Testing six moments of five fermion modes

The c are fermion operators, and n = c†c. Does any state have these means?
  (a) ⟨n₁n₅⟩ = 0.8, ⟨n₂n₃⟩ = 0.3, ⟨n₃n₄⟩ = 0.18, ⟨n₃c†₂c₄⟩ = −0.12, ⟨c†₁c†₅c₃c₂⟩ = 0.16, ⟨c†₁c†₅c₄c₃⟩ = −0.3
  (b) ⟨n₁n₅⟩ = 0.52, ⟨n₂n₃⟩ = 0.16, ⟨n₃n₄⟩ = 0.04, ⟨n₃c†₂c₄⟩ = 0.08, ⟨c†₁c†₅c₃c₂⟩ = −0.18, ⟨c†₁c†₅c₄c₃⟩ = −0.02
  (c) ⟨n₁n₅⟩ = 0.15, ⟨n₂n₃⟩ = 0.05, ⟨n₃n₄⟩ = 0.4, ⟨n₃c†₂c₄⟩ = −0.1, ⟨c†₁c†₅c₃c₂⟩ = 0.05, ⟨c†₁c†₅c₄c₃⟩ = −0.2
  (d) ⟨n₁n₅⟩ = 0.55, ⟨n₂n₃⟩ = 0.3, ⟨n₃n₄⟩ = 0.15, ⟨n₃c†₂c₄⟩ = 0.15, ⟨c†₁c†₅c₃c₂⟩ = −0.05, ⟨c†₁c†₅c₄c₃⟩ = −0.05

(a) For A = x₁·c₅c₁ + x₂·c₃c₂ + x₃·c₄c₃ with real x, every state has ⟨A†A⟩ = xᵀMx ≥ 0 (the D condition). Here Mᵢⱼ is the real part of ⟨Oᵢ†Oⱼ⟩, for the operators O in A. The given means are real, so the adjoint of each operator has the same mean:
  M₁₁ = ⟨n₁n₅⟩; M₁₂ = ⟨c†₁c†₅c₃c₂⟩; M₁₃ = ⟨c†₁c†₅c₄c₃⟩
  M₂₂ = ⟨n₂n₃⟩; M₂₃ = −⟨n₃c†₂c₄⟩
  M₃₃ = ⟨n₃n₄⟩
With the given numbers, M = [[0.8, 0.16, −0.3], [0.16, 0.3, 0.12], [−0.3, 0.12, 0.18]]. No principal 2 × 2 minor is negative. Completing squares,
  50xᵀMx = (−5x₁ + 2x₂ + 3x₃)² + (3/5)(5x₁ + 6x₂)² − (53/5)x₂².

The squared forms are independent, so a negative coefficient makes xᵀMx negative for some x, and no state has these means. For example, A = c₅c₁ − c₃c₂ + 2c₄c₃ demands ⟨n₁n₅⟩ + ⟨n₂n₃⟩ + 4⟨n₃n₄⟩ + 4⟨n₃c†₂c₄⟩ − 2⟨c†₁c†₅c₃c₂⟩ + 4⟨c†₁c†₅c₄c₃⟩ ≥ 0, but 0.8 + 0.3 + 4·0.18 + 4·(−0.12) − 2·0.16 + 4·(−0.3) = −0.18.

(b) With the given numbers, M = [[0.52, −0.18, −0.02], [−0.18, 0.16, −0.08], [−0.02, −0.08, 0.04]]. Completing squares,
  50xᵀMx = (1/2)(−x₁ − 4x₂ + 2x₃)² + (1/102)(51x₁ − 22x₂)² − (242/51)x₂².

No state has these means: A = c₅c₁ + 2c₃c₂ + 2c₄c₃ demands ⟨n₁n₅⟩ + 4⟨n₂n₃⟩ + 4⟨n₃n₄⟩ − 8⟨n₃c†₂c₄⟩ + 4⟨c†₁c†₅c₃c₂⟩ + 4⟨c†₁c†₅c₄c₃⟩ ≥ 0, but 0.52 + 4·0.16 + 4·0.04 − 8·0.08 + 4·(−0.18) + 4·(−0.02) = −0.12.

(c) With the given numbers, M = [[0.15, 0.05, −0.2], [0.05, 0.05, 0.1], [−0.2, 0.1, 0.4]]. Completing squares,
  20xᵀMx = (x₁ + x₂ + 2x₃)² + 2(x₁ − 3x₃)² − 14x₃².

No state has these means: A = c₅c₁ − c₃c₂ + c₄c₃ demands ⟨n₁n₅⟩ + ⟨n₂n₃⟩ + ⟨n₃n₄⟩ + 2⟨n₃c†₂c₄⟩ − 2⟨c†₁c†₅c₃c₂⟩ + 2⟨c†₁c†₅c₄c₃⟩ ≥ 0, but 0.15 + 0.05 + 0.4 + 2·(−0.1) − 2·0.05 + 2·(−0.2) = −0.1.

(d) With the given numbers, M = [[0.55, −0.05, −0.05], [−0.05, 0.3, −0.15], [−0.05, −0.15, 0.15]]. Completing squares,
  20xᵀMx = (1/3)(−x₁ − 3x₂ + 3x₃)² + (1/3)(−2x₁ + 3x₂)² + (28/3)x₁².

No square has a negative coefficient, which proves nothing by itself. But the means are those of −|11100⟩ + |11001⟩ + |10110⟩ + 3|10101⟩ + |10011⟩ + |01110⟩ + 2|01101⟩ + |01011⟩ − |00111⟩ (created in the order of the modes), of squared norm 20.